The minimal polynomial of eight Majorana fermions with five couplings

The γᵢ are Hermitian, with γᵢγⱼ + γⱼγᵢ = 2δᵢⱼ, and act on 16 states, of both fermion parities. A string is a Hermitian product such as iγ₁γ₂, and squares to 1. Without writing a matrix, find the lowest eigenvalue E₀ of
  (a) H = −2iγ₄γ₅ − γ₁γ₂γ₅γ₆ + 2γ₁γ₄γ₅γ₈ − γ₁γ₄γ₇γ₈ − 2γ₃γ₅γ₆γ₇
  (b) H = 4iγ₄γ₅ − 3γ₁γ₂γ₅γ₆ − 4γ₁γ₄γ₅γ₈ + 2γ₁γ₄γ₇γ₈ − γ₃γ₅γ₆γ₇
  (c) H = −iγ₄γ₅ + γ₁γ₂γ₅γ₆ + γ₁γ₄γ₅γ₈ − γ₁γ₄γ₇γ₈ − γ₃γ₅γ₆γ₇

Bounds are rounded outwards (lower ones down, upper ones up). Percentages come from the rounded numbers as printed, and are rounded up.

(a) In H², only commuting pairs leave cross terms:
  2(−2iγ₄γ₅)(2γ₁γ₄γ₅γ₈) = 8iγ₁γ₈
  2(−γ₁γ₂γ₅γ₆)(2γ₁γ₄γ₅γ₈) = −4γ₂γ₄γ₆γ₈
  2(−γ₁γ₂γ₅γ₆)(−2γ₃γ₅γ₆γ₇) = −4γ₁γ₂γ₃γ₇
Multiplying on,
  H² = 14 + 8iγ₁γ₈ − 4γ₂γ₄γ₆γ₈ − 4γ₁γ₂γ₃γ₇
  H³ = −44iγ₄γ₅ − 30γ₁γ₂γ₅γ₆ + 48γ₁γ₄γ₅γ₈ − 14γ₁γ₄γ₇γ₈ − 32γ₃γ₅γ₆γ₇ + 8iγ₄γ₇ − 16iγ₁γ₃γ₅γ₆γ₇γ₈ − 4γ₁γ₂γ₆γ₇ + 8iγ₁γ₂γ₃γ₄γ₅γ₇ + 4γ₂γ₃γ₄γ₈
  H⁴ = 292 + 224iγ₁γ₈ − 112γ₂γ₄γ₆γ₈ − 112γ₁γ₂γ₃γ₇

Try H⁴ = a + bH + cH² + dH³. Four of the coefficients require
  iγ₁γ₈: 8c = 224
  iγ₄γ₇: 8d = 0
  constant: a + 14c = 292
  iγ₄γ₅: −2b − 44d = 0
The only solution is a = −100, b = 0, c = 28, d = 0, and it fits every string. No lower degree works, so the eigenvalues are exactly the roots of x⁴ − 28x² + 100. The largest x² is 14 + 4√6 ≈ 23.7980, so E₀ = −√(14 + 4√6).

For comparison, start from the uniform mixture with iγ₄γ₅ = iγ₁γ₈ = 1. With c = cos θ and s = sin θ, U = exp(iθG/2) has U†PU = cP + i·sPG if P anticommutes with G. Apply U in turn for
  G = γ₃γ₄γ₆γ₇, c₁ = 15/17, s₁ = −8/17
  G = γ₁γ₂γ₄γ₆, c₂ = 24/25, s₂ = −7/25
  G = iγ₅γ₇, c₃ = 24/25, s₃ = −7/25
Only products of the fixed strings have nonzero means in the starting state, so ⟨iγ₄γ₅⟩ = c₁c₂c₃ = 1728/2125, ⟨γ₁γ₂γ₅γ₆⟩ = −c₁s₂c₃ = 504/2125, ⟨γ₁γ₄γ₅γ₈⟩ = −c₁c₃ = −72/85, ⟨γ₁γ₄γ₇γ₈⟩ = −c₁s₃ = 21/85, ⟨γ₃γ₅γ₆γ₇⟩ = −s₁c₂ = 192/425. This gives ⟨H⟩ = −2·(1728/2125) − 504/2125 + 2·(−72/85) − 21/85 − 2·(192/425) = −2001/425 ≤ −4.7082. So −4.8784 ≤ E₀ ≤ −4.8783, and that state misses at most 3.5% of E₀.

(b) The cross terms are
  2(4iγ₄γ₅)(−4γ₁γ₄γ₅γ₈) = 32iγ₁γ₈
  2(−3γ₁γ₂γ₅γ₆)(−4γ₁γ₄γ₅γ₈) = 24γ₂γ₄γ₆γ₈
  2(−3γ₁γ₂γ₅γ₆)(−γ₃γ₅γ₆γ₇) = −6γ₁γ₂γ₃γ₇
Multiplying on,
  H² = 46 + 32iγ₁γ₈ + 24γ₂γ₄γ₆γ₈ − 6γ₁γ₂γ₃γ₇
  H³ = 312iγ₄γ₅ − 240γ₁γ₂γ₅γ₆ − 384γ₁γ₄γ₅γ₈ + 92γ₁γ₄γ₇γ₈ − 64γ₃γ₅γ₆γ₇ − 64iγ₄γ₇ − 32iγ₁γ₃γ₅γ₆γ₇γ₈ − 48γ₁γ₂γ₆γ₇ − 24iγ₁γ₂γ₃γ₄γ₅γ₇ − 12γ₂γ₃γ₄γ₈
  H⁴ = 3752 + 2944iγ₁γ₈ + 2208γ₂γ₄γ₆γ₈ − 552γ₁γ₂γ₃γ₇

Try H⁴ = a + bH + cH² + dH³. Four of the coefficients require
  iγ₁γ₈: 32c = 2944
  iγ₄γ₇: −64d = 0
  constant: a + 46c = 3752
  iγ₄γ₅: 4b + 312d = 0
The only solution is a = −480, b = 0, c = 92, d = 0, which fits every string and gives x⁴ − 92x² + 480. The largest x² is 46 + 2√409 ≈ 86.4475, so E₀ = −√(46 + 2√409).

For comparison, start from the uniform mixture with iγ₄γ₅ = −1, iγ₁γ₈ = 1. Apply U in turn for
  G = γ₁γ₂γ₄γ₆, c₁ = 4/5, s₁ = 3/5
  G = iγ₅γ₇, c₂ = 40/41, s₂ = −9/41
Then ⟨iγ₄γ₅⟩ = −c₁c₂ = −32/41, ⟨γ₁γ₂γ₅γ₆⟩ = s₁c₂ = 24/41, ⟨γ₁γ₄γ₅γ₈⟩ = c₂ = 40/41, ⟨γ₁γ₄γ₇γ₈⟩ = s₂ = −9/41, ⟨γ₃γ₅γ₆γ₇⟩ = 0. This gives ⟨H⟩ = 4·(−32/41) − 3·(24/41) − 4·(40/41) + 2·(−9/41) = −378/41 ≤ −9.2195. So −9.2978 ≤ E₀ ≤ −9.2977, and that state misses at most 0.85% of E₀.

(c) The cross terms are
  2(−iγ₄γ₅)(γ₁γ₄γ₅γ₈) = 2iγ₁γ₈
  2(γ₁γ₂γ₅γ₆)(γ₁γ₄γ₅γ₈) = 2γ₂γ₄γ₆γ₈
  2(γ₁γ₂γ₅γ₆)(−γ₃γ₅γ₆γ₇) = 2γ₁γ₂γ₃γ₇
Multiplying on,
  H² = 5 + 2iγ₁γ₈ + 2γ₂γ₄γ₆γ₈ + 2γ₁γ₂γ₃γ₇
  H³ = −7iγ₄γ₅ + 9γ₁γ₂γ₅γ₆ + 9γ₁γ₄γ₅γ₈ − 5γ₁γ₄γ₇γ₈ − 7γ₃γ₅γ₆γ₇ + 2iγ₄γ₇ − 2iγ₁γ₃γ₅γ₆γ₇γ₈ + 2γ₁γ₂γ₆γ₇ − 2iγ₁γ₂γ₃γ₄γ₅γ₇ − 2γ₂γ₃γ₄γ₈
  H⁴ = 37 + 20iγ₁γ₈ + 20γ₂γ₄γ₆γ₈ + 20γ₁γ₂γ₃γ₇

Try H⁴ = a + bH + cH² + dH³. Four of the coefficients require
  iγ₁γ₈: 2c = 20
  iγ₄γ₇: 2d = 0
  constant: a + 5c = 37
  iγ₄γ₅: −b − 7d = 0
The only solution is a = −13, b = 0, c = 10, d = 0, which fits every string and gives x⁴ − 10x² + 13. The largest x² is 5 + 2√3 ≈ 8.4641, so E₀ = −√(5 + 2√3).

For comparison, start from the uniform mixture with iγ₄γ₅ = iγ₁γ₈ = 1. Apply U in turn for
  G = γ₁γ₂γ₄γ₆, c₁ = 21/29, s₁ = 20/29
  G = iγ₁γ₃γ₄γ₆γ₇γ₈, c₂ = 15/17, s₂ = −8/17
  G = iγ₅γ₇, c₃ = 12/13, s₃ = −5/13
Then ⟨iγ₄γ₅⟩ = c₁c₂c₃ = 3780/6409, ⟨γ₁γ₂γ₅γ₆⟩ = −s₁c₃ = −240/377, ⟨γ₁γ₄γ₅γ₈⟩ = −c₂c₃ = −180/221, ⟨γ₁γ₄γ₇γ₈⟩ = −c₂s₃ = 75/221, ⟨γ₃γ₅γ₆γ₇⟩ = −s₂ = 8/17. This gives ⟨H⟩ = −3780/6409 − 240/377 − 180/221 − 75/221 − 8/17 ≤ −2.8508. So −2.9094 ≤ E₀ ≤ −2.9093, and that state misses at most 2.1% of E₀.